Moment bounds for ions of spin 1/2 and 1 joined by two ligands at 95°

The cluster has seven orbitals and 11 electrons, with model parameters in eV:
- ion A: orbital d₁ at ε = −3; U = 8
- ligands L and M: orbitals x and y at ε = −6; U = 4, J = 1.2
- ion B: orbitals d₁ and d₂ at ε = −9; U = 8, J = 1
Each atom has Σ εᵢnᵢ + U Σ nᵢ↑nᵢ↓, plus Kanamori's (U − 5J/2)nᵢnⱼ − 2J Sᵢ·Sⱼ + J(c†ᵢ↑c†ᵢ↓cⱼ↓cⱼ↑ + h.c.) for each pair of its orbitals. The hopping −t Σσ (c†ᵢσ cⱼσ + h.c.) has t = 0.44 for A(d₁)–L(x) and A(d₁)–M(x); t = −0.44 for B(d₁)–L(x) and B(d₁)–M(x); t = 0.41 for A(d₁)–L(y), B(d₁)–L(y), A(d₁)–M(y) and B(d₁)–M(y).

E(S) is this finite model's lowest energy with total spin S, measured from −40 eV, the rounded minimum without hopping. Do high-degree operators on single atoms or bilinears between atoms give the better lower bound?

Bounds are rounded outwards (lower ones down, upper ones up). Gaps and percentages come from the printed numbers, and those marked ≤ are rounded up.

Writing n(s) for n electrons with spin s, the interacting atoms have these lowest energies at and near their fillings:
- A: 0(0) at 0; 1(1/2) at −3; 2(0) at 2
- L and M: 2(0) at −9.2; 2(1) at −11.6; 3(1/2) at −12; 4(0) at −12
- B: 1(1/2) at −9; 2(0) at −11; 2(1) at −13; 3(1/2) at −8

Without hopping, a lowest state has 1(1/2) on A, 4(0) on L, 4(0) on M and 2(1) on B, at −3 − 12 − 12 − 13. With it, numerical eigenvectors give E(1/2) ≤ −0.28086 and E(3/2) ≤ −0.28126. For certified lower bounds we minimize ⟨H⟩ over symmetric moments that make ⟨X†Y⟩ positive semidefinite for X and Y in one list for the whole cluster, in a state annihilated by Σnᵢ − 11, by the total Sᶻ − S and S⁺, and by operators that lead to an impossible sector. The list always has 1, c, c† and the bilinears within each atom.

One route adds the bilinears between atoms, which gives the D, Q and G conditions. The other makes each interacting atom's density matrix positive, and adds the spin-½ parts of its cubic operators c†cc and quintic ones c†c†ccc, with adjoints, in which just one orbital, a hopping one, appears an odd number of times. For example, with L's orbitals numbered in order, the commutator of c₁↑ with that atom's energy is −6c₁↑ + 4n₁↓c₁↑ + 0.4n₂↑c₁↑ + 1.6n₂↓c₁↑ − 1.2S⁻₂c₁↓ + 1.2c†₁↓c₂↓c₂↑. Spin dressing adds Sᶻc↑ + S⁻c↓, with an ion's spin and another atom's hopping electron.

constraints | moments for each S | seconds | E(1/2) ≥ | E(3/2) ≥ | gap/|E(1/2)|
atomic density matrices | 179, 179 | 0.6 | −0.3038 | −0.28142 | 8.2%
those + cubic | 433, 433 | 1.5 | −0.2859 | −0.28129 | 1.8%
those + cubic + quintic | 937, 937 | 5.7 | −0.2858 | −0.28129 | 1.8%
DQG | 595, 595 | 2.5 | −0.28087 | −0.28127 | ≤0.01%
DQG + atomic density matrices | 607, 607 | 4.0 | −0.28087 | −0.28127 | ≤0.01%
both routes | 1271, 1271 | 26 | −0.28087 | −0.28127 | ≤0.01%
both + spin dressing | 1621, 1621 | 44 | −0.28087 | −0.28127 | ≤0.01%

For the doublet, which hopping takes down to −0.281 eV, DQG ends within 0.01 meV, while the atomic route leaves 4.94 meV. The trial states put the doublet 0.4 meV above the quartet, and the table proves at least 0.39 meV. These are some uncertified optimal moments for S = 1/2, each rounded on its own, where a hop is Σσ (c†c + h.c.).

mean of | first row | with cubic | DQG | last row | trial state, symmetrized
electrons in A(d₁) | 1.000 | 1.008 | 1.026 | 1.026 | 1.026
electrons in L(x) | 1.974 | 1.985 | 1.986 | 1.986 | 1.986
electrons in L(y) | 1.996 | 1.987 | 1.988 | 1.988 | 1.988
electrons in B(d₁) | 1.000 | 1.016 | 1.026 | 1.026 | 1.026
electrons in B(d₂) | 1.061 | 1.032 | 1.000 | 1.000 | 1.000
spin squared on A | 0.750 | 0.744 | 0.730 | 0.730 | 0.730
spin squared on B | 1.924 | 1.940 | 1.967 | 1.967 | 1.967
hop A(d₁)–L(x) | 0.300 | 0.174 | 0.167 | 0.167 | 0.167
hop A(d₁)–L(y) | 0.048 | 0.161 | 0.154 | 0.154 | 0.154
hop L(x)–B(d₁) | −0.300 | −0.171 | −0.167 | −0.167 | −0.167
hop L(y)–B(d₁) | 0.048 | 0.158 | 0.154 | 0.154 | 0.154
spin product of A and B | −0.936 | −0.944 | −0.961 | −0.961 | −0.961

Scaling every hopping changes the comparison as follows, leaving out S = 3/2 (within 1 meV throughout).

S | factor | E(S) ≤ | with cubic | gap | DQG | gap
1/2 | 0.25 | −0.018049 | −0.018069 | ≤0.12% | −0.018051 | ≤0.02%
1/2 | 0.5 | −0.071783 | −0.07208 | 0.41% | −0.071785 | ≤0.01%
1/2 | 2 | −1.04170 | −1.1098 | 6.5% | −1.04171 | ≤0.01%
1/2 | 4 | −3.41207 | −3.989 | 17% | −3.41209 | ≤0.01%